Seven strictly correlated dipoles in a Gaussian dot with an exponential core

In the continuous plane, seven dipoles have a density ρ that is the sum of a part ∝ exp(−2r), holding 3, and a part ∝ exp(−r²/25), holding 4. Pairs at distance d repel with w = 1/d³. V is the least mean repulsion of any plan, a joint distribution of the 7 positions with density ρ.

Bounds on V are rounded outwards (lower ones down, upper ones up), and percentages come from the printed numbers unless stated otherwise.

A first bound uses only ∫r²ρ = 3·1.5 + 4·25 = 104.5. As Σ_{i<j} d² = 7Σ|r_i|² − |Σr_i|², the mean d² of the 21 pairs is at most (1/3)·104.5 ≈ 34.8, and since w is falling and convex in d², V is at least 21 times w at that d²: V ≥ 0.10.

Upper bounds. The mean number N(r) within r is 1, 2, … at r = 0.571, 1.03, 1.70, 2.80, 4.17, 5.89. Cut ρ into 1400 thin annuli of equal weight, deal them into 200 equally likely configurations, optimize each one's angles and rotate it at random. Placing dipoles at N(r) = t, 1 + t, 2 + t, … for 0 < t < 1 gives V ≤ 2.0596, the zigzag t, 2 − t, 2 + t, 4 − t, 4 + t, … gives 1.6639, and annealing the deal gives 1.6328 (4 s).

Lower bounds. Suppose w ≥ g = u(r) + u(r′) + Σ_{l≤L} K_l(r, r′) cos lθ at all radii and mutual angles θ, where each kernel K_l is positive semidefinite. Summed over all pairs and self-pairs, its term is a sum of squared multipole moments, which average at least those of ρ (zero for l > 0). So V ≥ 6∫ρu + ½∬ρρK₀ − ½Σ∫ρK_l(r, r). A semidefinite program finds g in 18 radial splines, and interval arithmetic checks it everywhere, lowering it slightly where needed. Gaps to the best plan are relative to its repulsion:
L | unknowns | V ≥ | gap | time | g at r = r′ = 2.2
0 | 171 | 1.1535 | 29% | 4 s | 0.0117
1 | 342 | 1.6040 | 1.8% | 8 s | 0.0260 + 0.0160 cos θ
2 | 513 | 1.6265 | 0.39% | 10 s | 0.0437 + 0.0432 cos θ + 0.0111 cos 2θ
3 | 684 | 1.6270 | 0.36% | 11 s | 0.0446 + 0.0445 cos θ + 0.0120 cos 2θ + 0.0005 cos 3θ
4 | 855 | 1.6273 | 0.34% | 13 s | 0.0437 + 0.0444 cos θ + 0.0118 cos 2θ + 0.0004 cos 3θ + 0.0008 cos 4θ

So 1.6273 ≤ V ≤ 1.6328. What follows is uncertified. In the best plan, multipole fluctuations account for 39% of the unrounded gap (l = 0), 6% (l = 1) and 5% (l = 2). The rest is any other l, w − g on the plan's pairs, and discretization.

The bound's derivative approximates the Kantorovich potential v = δV/δρ; a trap −v would balance the repulsion. The last three columns are averages over the best plan, for a dipole at r and for the count within r:
r | N(r) | ρ | v − v(8.7) | outward force | distance to nearest neighbour | count's variance
0.21 | 0.21 | 1.3 | 2.96 | 1.7 | 1.2 | 0.17
0.4 | 0.60 | 0.91 | 2.59 | 2.3 | 1.1 | 0.24
0.67 | 1.23 | 0.55 | 1.93 | 2.4 | 1.1 | 0.20
0.97 | 1.88 | 0.32 | 1.28 | 1.9 | 1.2 | 0.46
1.3 | 2.46 | 0.19 | 0.800 | 1.1 | 1.4 | 0.28
1.9 | 3.22 | 0.087 | 0.374 | 0.41 | 1.9 | 0.17
2.6 | 3.85 | 0.049 | 0.186 | 0.17 | 2.4 | 0.21
3.4 | 4.45 | 0.034 | 0.0969 | 0.075 | 3.0 | 0.32
4.3 | 5.09 | 0.025 | 0.0506 | 0.034 | 3.8 | 0.32
5.4 | 5.75 | 0.016 | 0.0243 | 0.016 | 4.6 | 0.28
6.9 | 6.40 | 0.0076 | 0.00839 | 0.0068 | 5.8 | 0.24
8.7 | 6.81 | 0.0025 | 0 | 0.0031 | 7.1 | 0.16

How closely the rounded series for g follow w at r = r′ = 2.2:
θ | w | L = 1 | L = 2 | L = 4
15° | 5.2790 | 0.0415 | 0.0950 | 0.0975
30° | 0.6771 | 0.0399 | 0.0867 | 0.0877
45° | 0.2095 | 0.0373 | 0.0742 | 0.0740
60° | 0.0939 | 0.0340 | 0.0598 | 0.0592
75° | 0.0520 | 0.0301 | 0.0453 | 0.0451
90° | 0.0332 | 0.0260 | 0.0326 | 0.0327
105° | 0.0235 | 0.0219 | 0.0229 | 0.0227
120° | 0.0181 | 0.0180 | 0.0166 | 0.0156
150° | 0.0130 | 0.0121 | 0.0118 | 0.0107
180° | 0.0117 | 0.0100 | 0.0116 | 0.0115

Each program's dual is a relaxed pair distribution. In any plan 7 + 2⟨Σ_{i<j} cos lθ⟩ is a mean square, but these distributions need to keep it nonnegative only for l ≤ L:
l | L = 1 | L = 2 | L = 4 | plan
1 | 0.2 | 0.4 | 0.5 | 0.4
2 | −24 | 1.4 | 1.0 | 0.8
3 | 18 | −6 | 2.6 | 4
4 | 28 | 25 | 23 | 28
5 | −6 | −7 | 4 | 2.1
6 | −2.1 | 10 | 9 | 6

Some of the plan's configurations, as radii and angles from the outermost, with their repulsion before rounding:
5.9 at 0°, 5.9 at 91°, 4.4 at 228°, 1.6 at 155°, 1.5 at 299°, 1.1 at 47°, 0.14 at 223°: repulsion 1.47
7.3 at 0°, 5.5 at 90°, 2.7 at 276°, 2.4 at 191°, 1.2 at 1°, 0.94 at 103°, 0.26 at 247°: repulsion 1.64
7.7 at 0°, 4.8 at 89°, 3.2 at 273°, 2.3 at 186°, 1.3 at 358°, 0.76 at 98°, 0.36 at 256°: repulsion 1.65
8.7 at 0°, 4.4 at 90°, 3.7 at 270°, 2.0 at 182°, 1.6 at 357°, 0.63 at 92°, 0.44 at 265°: repulsion 1.58
11 at 0°, 4.0 at 91°, 4.0 at 269°, 1.9 at 180°, 1.8 at 0°, 0.53 at 91°, 0.53 at 270°: repulsion 1.56